Which solvable potential comes closest to the isochrone potential?

In the continuum in three dimensions, H = −½∇² + V(r) (ħ = 1, unit mass), with V(r) = −100/(1 + √(1 + r²)). With n radial nodes, bound the levels (n = 0, ℓ = 3), (n = 2, ℓ = 1), (n = 3, ℓ = 0) and (n = 2, ℓ = 3) by pointwise comparison with solvable potentials. Errors, in brackets, are relative to the binding energy.

Bounds are rounded outwards (lower ones down, upper ones up). Errors and the gap come from the printed numbers.

Let U be V plus the centrifugal term. If U − W ≥ c everywhere, min–max puts each level above c plus W's level, and U − W ≤ c puts it below. Each c is proved in interval arithmetic, for rounded parameters. Only some of the forms tried are listed. On each side the last is the best, leaving aside any that barely improves on a simpler one. Errors are measured from the middle of the node count's interval.

For n = 0, ℓ = 3, U = −100/(1 + √(1 + r²)) + 6/r², and a validated node count gives −32.5328 < E < −32.5327.
- The Coulomb form, W = ½[s(s − 1)/r² − b/r], has the level ½[−b²/(2n + 2s)²]. With s = 4 and b = 28.9: W = 6/r² − 14.45/r and U − W ≥ −27.08, tightest at r ≈ 1.1. Adding ½[−(28.9/8)²] ≈ −6.53 gives E ≥ −33.7 (3.6%).
- The Pöschl–Teller form, W = ½[α²s(s − 1)/sinh²(αr) − α²b(b + 1) sech²(αr)], has the level ½[−α²(b − s − 2n)²] if b > s + 2n. With α = 0.61, s = 3.9 and b = 10.9: W = 2.1042255/sinh²(0.61r) − 24.1325455 sech²(0.61r) and U − W ≥ −23.451, tightest at r ≈ 0.81. Adding ½[−(0.61·7)²] ≈ −9.1165 gives E ≥ −32.568 (0.11%).
- From below, the search found no gain from moving s away from 4 in the Coulomb form.
- The oscillator form, W = ½[s(s − 1)/r² + b²r²], has the level ½[b(4n + 2s + 1)]. With s = 4 and b = 3.13: W = 6/r² + 4.89845r² and U − W ≤ −46.084, tightest at r ≈ 1.2. Adding ½[3.13·9] ≈ 14.085 gives E ≤ −31.99 (1.7%).
- Pöschl–Teller, with α = 0.37, s = 4 and b = 25.7: W = 0.8214/sinh²(0.37r) − 46.9697055 sech²(0.37r) and U − W ≤ 0.042, tightest at r ≈ 1.2. Adding ½[−(0.37·21.7)²] ≈ −32.232 gives E ≤ −32.19 (1.1%).
- The trigonometric Rosen–Morse form, W = ½[s(s − 1)α²/sin²(αr) − bα cot(αr)], has the level ½[−b²/(2n + 2s)² + α²(n + s)²] inside a wall at π/α. With α = 0.72, s = 5.42 and b = 39.8: W = 6.20949888/sin²(0.72r) − 14.328 cot(0.72r) and U − W ≤ −33.3364, tightest at r ≈ 0.83 and 1.5. Adding ½[3.9024² − (39.8/10.84)²] ≈ 0.8741 gives E ≤ −32.462 (0.22%).
- From above, the search found no gain from moving s away from 4 in the oscillator form.
The gap is 0.33%. This is how far the two best curves lie from U:
r | 0.62 | 0.87 | 1.2 | 1.5 | 1.9
probability inside r | 2% | 15% | 53% | 84% | 98%
Pöschl–Teller, below | 0.072 | 0.003 | 0.019 | 0.023 | 0.195
trigonometric Rosen–Morse, above | 0.378 | 0.006 | 0.030 | 0.002 | 0.303

For n = 2, ℓ = 1, U = −100/(1 + √(1 + r²)) + 1/r², and a validated node count gives −28.381 < E < −28.380.
- Coulomb, with s = 2 and b = 28.8: W = 1/r² − 14.4/r and U − W ≥ −27.13, tightest at r ≈ 1.1. Adding ½[−(28.8/8)²] ≈ −6.48 gives E ≥ −33.7 (19%).
- Pöschl–Teller, with α = 0.59, s = 1.96 and b = 11.9: W = 0.32749248/sinh²(0.59r) − 26.7184155 sech²(0.59r) and U − W ≥ −22.395, tightest at r ≈ 0.41 and 1.9. Adding ½[−(0.59·5.94)²] ≈ −6.141 gives E ≥ −28.54 (0.56%).
- Oscillator, with s = 2 and b = 2.49: W = 1/r² + 3.10005r² and U − W ≤ −42.57, tightest at r ≈ 1.6. Adding ½[2.49·13] ≈ 16.19 gives E ≤ −26.3 (7.3%).
- Pöschl–Teller, with α = 0.33, s = 2 and b = 28.3: W = 0.1089/sinh²(0.33r) − 45.1493955 sech²(0.33r) and U − W ≤ 0.03, tightest at r ≈ 1.5 and ∞. Adding ½[−(0.33·22.3)²] ≈ −27.08 gives E ≤ −27.0 (4.9%).
- Trigonometric Rosen–Morse, with α = 0.77, s = 3.37 and b = 28.7: W = 2.367716505/sin²(0.77r) − 11.0495 cot(0.77r) and U − W ≤ −32.678, tightest at r ≈ 0.46 and 2.0. Adding ½[4.1349² − (28.7/10.74)²] ≈ 4.9782 gives E ≤ −27.69 (2.4%).

For n = 3, ℓ = 0, U = −100/(1 + √(1 + r²)), and a validated node count gives −26.453 < E < −26.452.
- Coulomb, with s = 1 and b = 29.1: W = −14.55/r and U − W ≥ −26.99, tightest at r ≈ 1.1. Adding ½[−(29.1/8)²] ≈ −6.62 gives E ≥ −33.7 (27%).
- Pöschl–Teller, with α = 0.57, s = 0.98 and b = 12.7: W = −0.00318402/sinh²(0.57r) − 28.2646755 sech²(0.57r) and U − W ≥ −21.402, tightest at r ≈ 0.24 and 2.1. Adding ½[−(0.57·5.72)²] ≈ −5.315 gives E ≥ −26.72 (1.0%).
- Oscillator, with s = 1 and b = 2.24: W = 2.5088r² and U − W ≤ −40.81, tightest at r ≈ 1.8. Adding ½[2.24·15] ≈ 16.80 gives E ≤ −24.0 (9.3%).
- Pöschl–Teller, with α = 0.3, s = 1 and b = 30.5: W = −43.23375 sech²(0.3r) and U − W ≤ 0.05, tightest at r ≈ 1.7 and ∞. Adding ½[−(0.3·23.5)²] ≈ −24.85 gives E ≤ −24.8 (6.2%).
- Trigonometric Rosen–Morse, with α = 0.75, s = 2.59 and b = 24.8: W = 1.158215625/sin²(0.75r) − 9.3 cot(0.75r) and U − W ≤ −31.13, tightest at r ≈ 0.35 and 2.3. Adding ½[4.1925² − (24.8/11.18)²] ≈ 6.33 gives E ≤ −24.8 (6.2%).

For n = 2, ℓ = 3, U = −100/(1 + √(1 + r²)) + 6/r², and a validated node count gives −24.119 < E < −24.118.
- Coulomb, with s = 4 and b = 48: W = 6/r² − 24/r and U − W ≥ −19.68, tightest at r ≈ 1.5. Adding ½[−(48/12)²] ≈ −8.00 gives E ≥ −27.7 (15%).
- Pöschl–Teller, with α = 0.5, s = 3.8 and b = 14.3: W = 1.33/sinh²(0.5r) − 27.34875 sech²(0.5r) and U − W ≥ −18.978, tightest at r ≈ 0.74 and 2.4. Adding ½[−(0.5·6.5)²] ≈ −5.281 gives E ≥ −24.26 (0.59%).
- Kratzer, with s = 10.6 and b = 167: W = 50.88/r² − 83.5/r and U − W ≤ 0.05, tightest at r ≈ 1.5 and ∞. Adding ½[−(167/25.2)²] ≈ −21.96 gives E ≤ −21.9 (9.2%).
- Pöschl–Teller, with α = 0.29, s = 4 and b = 31.2: W = 0.5046/sinh²(0.29r) − 42.245112 sech²(0.29r) and U − W ≤ 0.03, tightest at r ≈ 1.8 and ∞. Adding ½[−(0.29·23.2)²] ≈ −22.63 gives E ≤ −22.6 (6.3%).
- Trigonometric Rosen–Morse, with α = 0.47, s = 6.04 and b = 59: W = 3.36227472/sin²(0.47r) − 13.865 cot(0.47r) and U − W ≤ −24.276, tightest at r ≈ 0.78 and 2.5. Adding ½[3.7788² − (59/16.08)²] ≈ 0.408 gives E ≤ −23.86 (1.1%).

By these comparisons, the step from (n = 0, ℓ = 3) up to (n = 2, ℓ = 1) is between 3.92 and 4.88, which proves their order.